Barta's bound for the Heisenberg model on an 11-site fragment of the simple cubic lattice

For 11 spins 1/2, H = Σ Sᵢ·Sⱼ over 15 bonds: 1–2, 1–4, 2–3, 2–7, 3–8, 4–5, 4–7, 5–8, 6–7, 6–9, 7–8, 7–10, 8–11, 9–10, 10–11. Bound the lowest energy E with total Sᶻ = 1/2, and the step from E to the lowest energy with Sᶻ = 3/2.

Bounds are rounded outwards (lower ones down, upper ones up) unless marked “about”. Errors and the step's range come from the printed bounds.

Rotating the sublattice {2,4,6,8,10} by π about z (Marshall) makes every exchange element −1/2, so E ≥ min Hψ/ψ for any ψ > 0 on the 462 configurations with 5 spins down. By Lieb–Mattis the ground state has spin (6 − 5)/2 = 1/2, so E is its energy. If a counts antiparallel bonds, ψ = 1 has Hψ/ψ = 3.75 − a. As a is at most 15 and averages 15×2×5×6/(11×10) = 90/11, −11.25 ≤ E ≤ −4.431.

Take ψ = tᵃ with t = 1.28. Exchanging an antiparallel bond's spins adds −½t^(the change in a) to the diagonal energy. The worst configuration at each a:
a | configurations | down spins of the worst | Hψ/ψ
15 | 1 | {2,4,6,8,10} | −3.75 − ½(t⁻² + 6t⁻³ + 3t⁻⁴ + t⁻⁵ + 3t⁻⁶ + t⁻⁷) ≥ −6.620
13 | 6 | {2,4,8,9,10} | −2.75 − ½(t² + t⁻¹ + t⁻² + 4t⁻³ + 5t⁻⁴ + t⁻⁵) ≥ −6.296
12 | 10 | {2,4,8,9,11} | −2.25 − ½(t + 1 + 2t⁻¹ + 4t⁻² + 4t⁻³) ≥ −6.346
11 | 19 | {2,4,7,8,9} | −1.75 − ½(t² + t + 1 + 5t⁻¹ + 3t⁻²) ≥ −6.578
10 | 65 | {2,4,7,8,10} | −1.25 − ½(t⁵ + t + 5t⁻¹ + 3t⁻²) ≥ −6.477
9 | 88 | {2,4,6,7,8} | −0.75 − ½(t⁶ + t² + 1 + 4t⁻¹ + 2t⁻²) ≥ −6.442
8 | 106 | {2,4,6,7,10} | −0.25 − ½(t⁷ + 3t + 1 + 3t⁻¹) ≥ −6.657
7 | 90 | {1,2,3,9,11} | 0.25 − ½(t⁶ + t³ + t² + 2 + 2t⁻¹) ≥ −5.599
6 | 55 | {3,5,8,9,11} | 0.75 − ½(t⁷ + 2t³ + t + 1 + t⁻¹) ≥ −5.693
5 | 20 | {1,2,4,6,7} | 1.25 − ½(t⁵ + t⁴ + 2t³ + t²) ≥ −4.727
4 | 2 | {1…5} | 1.75 − ½(2t⁴ + 2t²) ≥ −2.573
So E ≥ −6.657. Raising t worsens the row a = 8, and lowering it a = 15. Numerically, those values of a hold 7.0% and 21% of the true state's weight.

For comparison, H is the sum of the stars of 2, 3 and 4 bonds around {2,4,6,8,10}, with the minima −(2 + 2)/4, −(3 + 2)/4 and −(4 + 2)/4, so E ≥ −1 − 3×1.25 − 1.5 = −6.25.

The eigenvector certifies −5.80849 ≤ E ≤ −5.80848. Barta's and Rayleigh's bounds, each optimized, with parameters counted after symmetry and errors relative to that upper end:
  tᵃ (1 parameter): −6.633 (14%) and −5.551 (4.4%)
  a factor per bond and site (19 parameters): −6.170 (6.2%) and −5.718 (1.6%)
  + pairs at distance 2 (33 parameters, 0.1 s): −6.016 (3.6%) and −5.770 (0.66%)
  + all pairs (38 parameters): −5.995 (3.2%) and −5.781 (0.47%)
Rayleigh's best t is about 1.393, and at its unrounded value Barta's bound is about −9.0.

With 4 spins down, such functions give [−5.286, −5.022]. So by them alone the step lies between −5.286 + 5.781 = 0.495 and −5.022 + 5.995 = 0.973. That sector's eigenvector certifies [−5.04412, −5.04411], and the two eigenvectors narrow the difference to [0.76436, 0.76438].